Squares of differential operators for a position-dependent mass

(a) On the line, with p = −i d/dx, let H = 4px²p + p² + 4x⁴ − x². Enclose E₀, the infimum of ⟨H⟩.
(b) As in (a), with H = 4px²p + p² + 4x⁴ − 3x².
(c) As in (a), with H = 4px²p + p² + 4x⁴ − 6x².

Bounds are rounded outwards (lower ones down, upper ones up). Gaps and percentages come from the rounded numbers as printed.

(a) H is real, so take ψ real. Products are reduced by parts: ∫fψψ′ = −½∫f′ψ².

The squares
  4‖x²ψ − (9/20)ψ‖² = ⟨4x⁴ − (18/5)x² + 81/100⟩
  4‖xψ′‖² = ⟨4px²p⟩
  ‖ψ′ + (8/5)xψ‖² = ⟨p² + (64/25)x² − 8/5⟩
  (1/25)‖xψ‖² = ⟨(1/25)x²⟩
add up to ⟨H − 79/100⟩, so E₀ ≥ 79/100 = 0.79.

Mixing xψ′ into the squares does better:
  4‖x²ψ + xψ′ + (1/4)ψ‖² = ⟨4px²p + 4x⁴ − 10x² − 3/4⟩
  ‖ψ′ + 3xψ‖² = ⟨p² + 9x² − 3⟩
These add up to ⟨H − 15/4⟩, so E₀ ≥ 15/4 = 3.75.

The state e^(−x²) has ⟨px²p⟩ = 3/4, ⟨p²⟩ = 1, ⟨x⁴⟩ = 3/16 and ⟨x²⟩ = 1/4, so E₀ ≤ 3 + 1 + 3/4 − 1/4 = 9/2 = 4.5.

So 3.75 ≤ E₀ ≤ 4.50, a gap of 33% of the height above the least value of H's Weyl symbol (2.30). Numerically (uncertified) E₀ ≈ 4.237. On the same scale the lower bounds 0.79 and 3.75 miss it by 150% and 21%, and the upper by 11%.

(b) The squares
  4‖x²ψ − (1/2)ψ‖² = ⟨4x⁴ − 4x² + 1⟩
  4‖xψ′‖² = ⟨4px²p⟩
  ‖ψ′ + xψ‖² = ⟨p² + x² − 1⟩
add up to ⟨H⟩, so E₀ ≥ 0.

Mixing xψ′ into the squares does better:
  4‖x²ψ + xψ′ + (5/16)ψ‖² = ⟨4px²p + 4x⁴ − (19/2)x² − 55/64⟩
  ‖ψ′ + (5/2)xψ‖² = ⟨p² + (25/4)x² − 5/2⟩
  (1/4)‖xψ‖² = ⟨(1/4)x²⟩
These add up to ⟨H − 215/64⟩, so E₀ ≥ 215/64 > 3.35.

The state e^(−x²) has ⟨px²p⟩ = 3/4, ⟨p²⟩ = 1, ⟨x⁴⟩ = 3/16 and ⟨x²⟩ = 1/4, so E₀ ≤ 3 + 1 + 3/4 − 3/4 = 4.

So 3.35 ≤ E₀ ≤ 4.00, a gap of 28% of the height above the least value of H's Weyl symbol (2.34). Numerically (uncertified) E₀ ≈ 3.775. On the same scale the lower bounds 0.00 and 3.35 miss it by 161% and 18%, and the upper by 9.6%.

(c) The squares
  4‖x²ψ − (4/5)ψ‖² = ⟨4x⁴ − (32/5)x² + 64/25⟩
  4‖xψ′‖² = ⟨4px²p⟩
  ‖ψ′ + (3/5)xψ‖² = ⟨p² + (9/25)x² − 3/5⟩
  (1/25)‖xψ‖² = ⟨(1/25)x²⟩
add up to ⟨H + 49/25⟩, so E₀ ≥ −49/25 = −1.96.

Mixing xψ′ into the squares does better:
  4‖x²ψ + xψ′ + (1/4)ψ‖² = ⟨4px²p + 4x⁴ − 10x² − 3/4⟩
  ‖ψ′ + 2xψ‖² = ⟨p² + 4x² − 2⟩
These add up to ⟨H − 11/4⟩, so E₀ ≥ 11/4 = 2.75.

The state e^(−3x²/4) has ⟨px²p⟩ = 3/4, ⟨p²⟩ = 3/4, ⟨x⁴⟩ = 1/3 and ⟨x²⟩ = 1/3, so E₀ ≤ 3 + 3/4 + 4/3 − 2 = 37/12 < 3.09.

So 2.75 ≤ E₀ ≤ 3.09, a gap of 11% of the height above the least value of H's Weyl symbol (3.20). Numerically (uncertified) E₀ ≈ 2.952. On the same scale the lower bounds −1.96 and 2.75 miss it by 154% and 6.3%, and the upper by 4.3%.